Band bottom of a tetragonal array of quantum dots with space group P4₂/m

A particle in the infinite continuum has H = −∇²/(4π²) + V. The cell is spanned by perpendicular vectors of lengths 1, 1 and 0.8. With centres in fractional coordinates, V = −8 in balls of radius 0.25 centred at (1/4, 0.65, 0), (0.35, 1/4, 1/2), (0.65, 3/4, 1/2) and (3/4, 0.35, 0); and V = 0 elsewhere. Bound its least energy E₀.

Bounds are rounded outwards (lower ones down, upper ones up), and each term in a sum's upper bound is rounded up. Percentage widths come from the printed numbers.

The balls fill f = 4×(4π/3)×0.25³/0.8 ≈ 0.3272 of the cell. So ⟨V⟩ ≈ −2.618, its variance is σ² ≈ 14.09, and −8 ≤ E₀ ≤ −2.61. Wave vectors are listed in the reciprocal basis, so exp(2πi G·r) is periodic for integers G = (h, j, l), and |G|² = h² + j² + 1.5625l². The ground state is periodic, and every wave but the constant has kinetic energy t = |G|² ≥ 1. Temple's bound fails, since 1 − 8 doesn't exceed ⟨V⟩. Capping all those t at 1 lowers H to 1 + V minus the projector on the constant. So E is a lower bound if 1 + V − E is positive, with harmonic mean at least 1. At E = −7.36 that mean is 1/(0.3272/0.36 + 0.6728/8.36) ≈ 1.011.

The Fourier coefficients are V(G) = V f F S, where F = 3(sin x − x cos x)/x³ at x = 2π|G| × radius, and S is the mean of exp(−2πi G·r) over the centres. Let w sum |V(G)|² over a set of equivalent G, so that by Parseval the w total σ². Among the first shells, it vanishes for (0, 0, 1) and (1, 1, 0). Off the constant, H ≥ t − 8, so by the Schur complement any E below −7 with Σ w/(t − 8 − E) ≤ ⟨V⟩ − E is a lower bound. Try E = −7.77, with F and w calculated from unrounded values:

G | count | t | x | F | S | w | w/(t − 0.23) ≤
(1, 0, 0) | 4 | 1 | 1.57 | 0.774 | −0.294 | 1.419 | 1.843
(1, 0, 1) | 8 | 2.5625 | 2.51 | 0.495 | 0.294 | 1.160 | 0.498
(1, 1, 1) | 8 | 3.5625 | 2.96 | 0.356 | 0.809 | 4.554 | 1.367
(2, 0, 0) | 4 | 4 | 3.14 | 0.304 | −0.655 | 1.085 | 0.288
(2, 1, 0) | 4 | 5 | 3.51 | 0.202 | 0.769 | 0.659 | 0.139
(1, 2, 0) | 4 | 5 | 3.51 | 0.202 | −0.182 | 0.0367 | 0.008

The remaining 5.176, or 37% of σ², has t ≥ 5.5625 and adds at most 0.971. The total, 5.114, is under ⟨V⟩ − E ≥ 5.152, so E₀ ≥ −7.77, which is worse than −7.36.

In real space, cut out a ball of radius 0.287 around each dot, with a free (Neumann) wall, which can only lower the energy. These don't overlap, and H ≥ 0 between them. At E = −6.18 the radial solution sin(qr)/r has q ≈ 8.476, no node, and u′/u ≈ −9.18 at r = 0.25. The outer solution, with decay rate 15.62 and no slope at the wall, has the lower value −9.27 there. Joined, they make a positive u with Hu ≥ Eu, so E₀ ≥ −6.18, which is better than −7.36.

Now keep all waves below t = Λ, and write [g] for a function's matrix in them. Schur's bound subtracts ([V²] − [V]²)/(Λ − 8 − E) from [V]. Capping the kinetic energy at Λ replaces [V] by [1/(Λ + V − E)]⁻¹ − Λ + E, since a positive g is at least [1/g]⁻¹. Either way, E is a lower bound if t plus that matrix has no eigenvalue below E.

waves | Λ | Ritz (upper) | Schur | capped | width/(⟨V⟩ − E₀) | time
1 | 1 | −2.61 | −9.16 | −7.36 | 160% | 4 ms
19 | 3.56 | −4.32 | −7.99 | −6.26 | 66% | 6 ms
47 | 6.25 | −5.20 | −6.60 | −5.89 | 23% | 9 ms
153 | 13 | −5.51 | −5.77 | −5.70 | 6.4% | 36 ms
395 | 24.25 | −5.567 | −5.639 | −5.627 | 2.0% | 0.2 s
1011 | 45 | −5.578 | −5.605 | −5.603 | 0.84% | 2.5 s

So −5.603 ≤ E₀ ≤ −5.578. The table's percentages take ⟨V⟩ − E₀ as 2.96. From 153 waves on, the width falls about as Λ^−1.6. The Ritz state has kinetic energy 1.6, and 90% of its weight in the balls, which fill 33%.

Second-order perturbation theory has Σw/t ≈ 1.419 + 0.453 + 1.278 + 0.271 + 0.132 + 0.007, plus at most 0.931. Its energy, in [−7.11, −6.17], is provably too low.

At other strengths:

V scaled by | ⟨V⟩ | capped, one wave | E₀ from 395 waves
−1 | 2.62 | 0.30 | [0.873, 0.907]
0.25 | −0.65 | −1.46 | [−0.909, −0.901]
1 | −2.62 | −7.36 | [−5.627, −5.567]
4 | −10.47 | −31.34 | [−28.93, −28.71]